A one-dimensional cluster A₂BC with contact forces

The real line holds two bosons A of mass 2, one particle B of mass 9 and one particle C of mass 9. H = Σpᵢ²/2mᵢ + Σgᵢⱼδ(xᵢ − xⱼ) over six pairs (ħ = 1), where g(AA) = 1, g(AB) = −4, g(AC) = 1 and g(BC) = −1. Is A₂BC stable, and where is the bottom E of its spectrum?

Decimal bounds are rounded outwards (lower ones down, upper ones up). Percentages come from the printed bounds.

A pair of reduced mass μ has the cusp exp(−κ|x|), with κ = −μg: κ(AA) = −1 × 1 = −1, κ(AB) = 4 × 18/11 = 72/11, κ(AC) = −1 × 18/11 = −18/11 and κ(BC) = 1 × 9/2 = 9/2. So AB is bound at −½ × 72/11 × 4 = −144/11 and BC is bound at −½ × 9/2 × 1 = −9/4.

Hall–Post: the internal kinetic energy is the sum of the pairs' relative ones with weights (mᵢ + mⱼ)/22, and each weight divides that pair's energy. Dropping the AA and AC repulsion leaves E ≥ −2 × (144/11)/(1/2) − (9/4)/(9/11) = −2425/44 ≥ −55.1137.

Barta: E is at least the least Hψ/ψ of any positive ψ. The product ψ of the six cusps cancels every δ, and decays in each gap at the rate a = Σκ of the pairs spanning it. With vᵢ = −∂ᵢ ln ψ/mᵢ, the six orderings up to reflection have
ordering | a | v | Hψ/ψ = −Σ½mv² | probability, rounded to sum to 1
AABC | 43/11, 108/11, 27/22 | −43/22, −65/22, 21/22, 3/22 | −1849/484 − 4225/484 − 3969/968 − 81/968 = −8099/484 | 0.3396
AACB | 43/11, 108/11, 387/22 | −43/22, −65/22, −19/22, 43/22 | −1849/484 − 4225/484 − 3249/968 − 16641/968 = −16019/484 | 0.0237
ABAC | 43/11, 185/22, 27/22 | −43/22, −1/2, 79/22, 3/22 | −1849/484 − 9/8 − 6241/484 − 81/968 = −8675/484 | 0.3965
ABCA | 43/11, 185/22, 43/11 | −43/22, −1/2, 1/2, 43/22 | −1849/484 − 9/8 − 9/8 − 1849/484 = −4787/484 | 0.1245
ACAB | 43/11, 185/22, 387/22 | −43/22, −1/2, −101/22, 43/22 | −1849/484 − 9/8 − 10201/484 − 16641/968 = −20915/484 | 0.0276
BAAC | 387/22, 185/22, 27/22 | −43/22, 101/22, 79/22, 3/22 | −16641/968 − 10201/484 − 6241/484 − 81/968 = −24803/484 | 0.0881
The least value, in BAAC, proves E ≥ −24803/484 ≥ −51.2459. The probabilities go as 1/Πa, and averaging with their unrounded values gives E ≤ −20.5144.

The v need not be a gradient. Squaring ∂ᵢ + mᵢvᵢ proves E ≥ −max Σ½mv² whenever the separation speeds of two neighbours, before and after their exchange, add up to at least −2g: −2 for AA, 8 for AB, −2 for AC and 2 for BC. The optimum rounds to this, with v reversed and negated in mirror images.
ordering | v | Σ½mv²
AABC | −2.37, −3.37, 1.2, 0.08 | 23.4826
AACB | −0.17, −1.17, −1.41, 1.71 | 23.5027
ABAC | −3.43, 0, 3.43, 0.01 | 23.53025
ABCA | −4.04, −0.29, 0.71, 2.13 | 23.5054
ACAB | −1.15, −0.83, −2.59, 1.66 | 23.53085
BAAC | −1.25, 3.32, 2.32, 0 | 23.43605
In ABAC, for instance, AB has 3.43 + 4.57 = 8 with BAAC, BA has 3.43 + 4.57 = 8 with AABC and AC has −3.42 + 1.42 = −2 with ABCA. Hence E ≥ −23.53085.

For an upper bound, let the rate in a gap depend freely on the two groups that it separates: a = 6 for A–ABC, 12.5 for B–A₂C, 0.01 for C–A₂B, 12.4 for A₂–BC and 6.1 for AB–AC.
ordering | probability | v | Σ½mv² | contacts Σga
AABC | 0.2491 | −3, −3.2, 413/300, 1/900 | 27.77 | 6 − 49.6 − 0.01 = −43.61
AACB | 0.0002 | −3, −3.2, −1/90, 25/18 | 27.92 | 6 + 12.4 − 12.5 = 5.9
ABAC | 0.5064 | −3, −1/90, 3.045, 1/900 | 18.27 | −24 − 24.4 + 0.01 = −48.39
ABCA | 0.0008 | −3, −1/90, 1/90, 3 | 18.00 | −24 − 6.1 + 6 = −24.1
ACAB | 0.0004 | −3, −1/90, −3.2, 25/18 | 27.92 | 6 + 6.1 − 50 = −37.9
BAAC | 0.2431 | −25/18, 3.2, 3.045, 1/900 | 28.19 | −50 + 6.1 + 0.01 = −43.89
The unrounded entries give E ≤ −23.0150, and sums of 3, 8 and 24 such functions, with identical particles told apart and then symmetrized, give −23.1008, −23.1639 and −23.1753 (0.65 s).

Against E ≤ −23.1753, relative gaps are 138% for Hall–Post, 121% for Barta and 1.4% for the unrounded v, whose bound is −23.4916 (30 ms). Dropping the AA repulsion lowers that to −26.403. Dropping the AC repulsion lowers that to −26.055.

The same bound on the fragments gives thresholds of at least −23.4784 for C + A₂B, at least −13.6830 for A + ABC, −144/11 for AB + AC, −9/4 for A₂ + BC and 0 for B + A₂C. The upper bound is not below the value for C + A₂B, so stability is left open.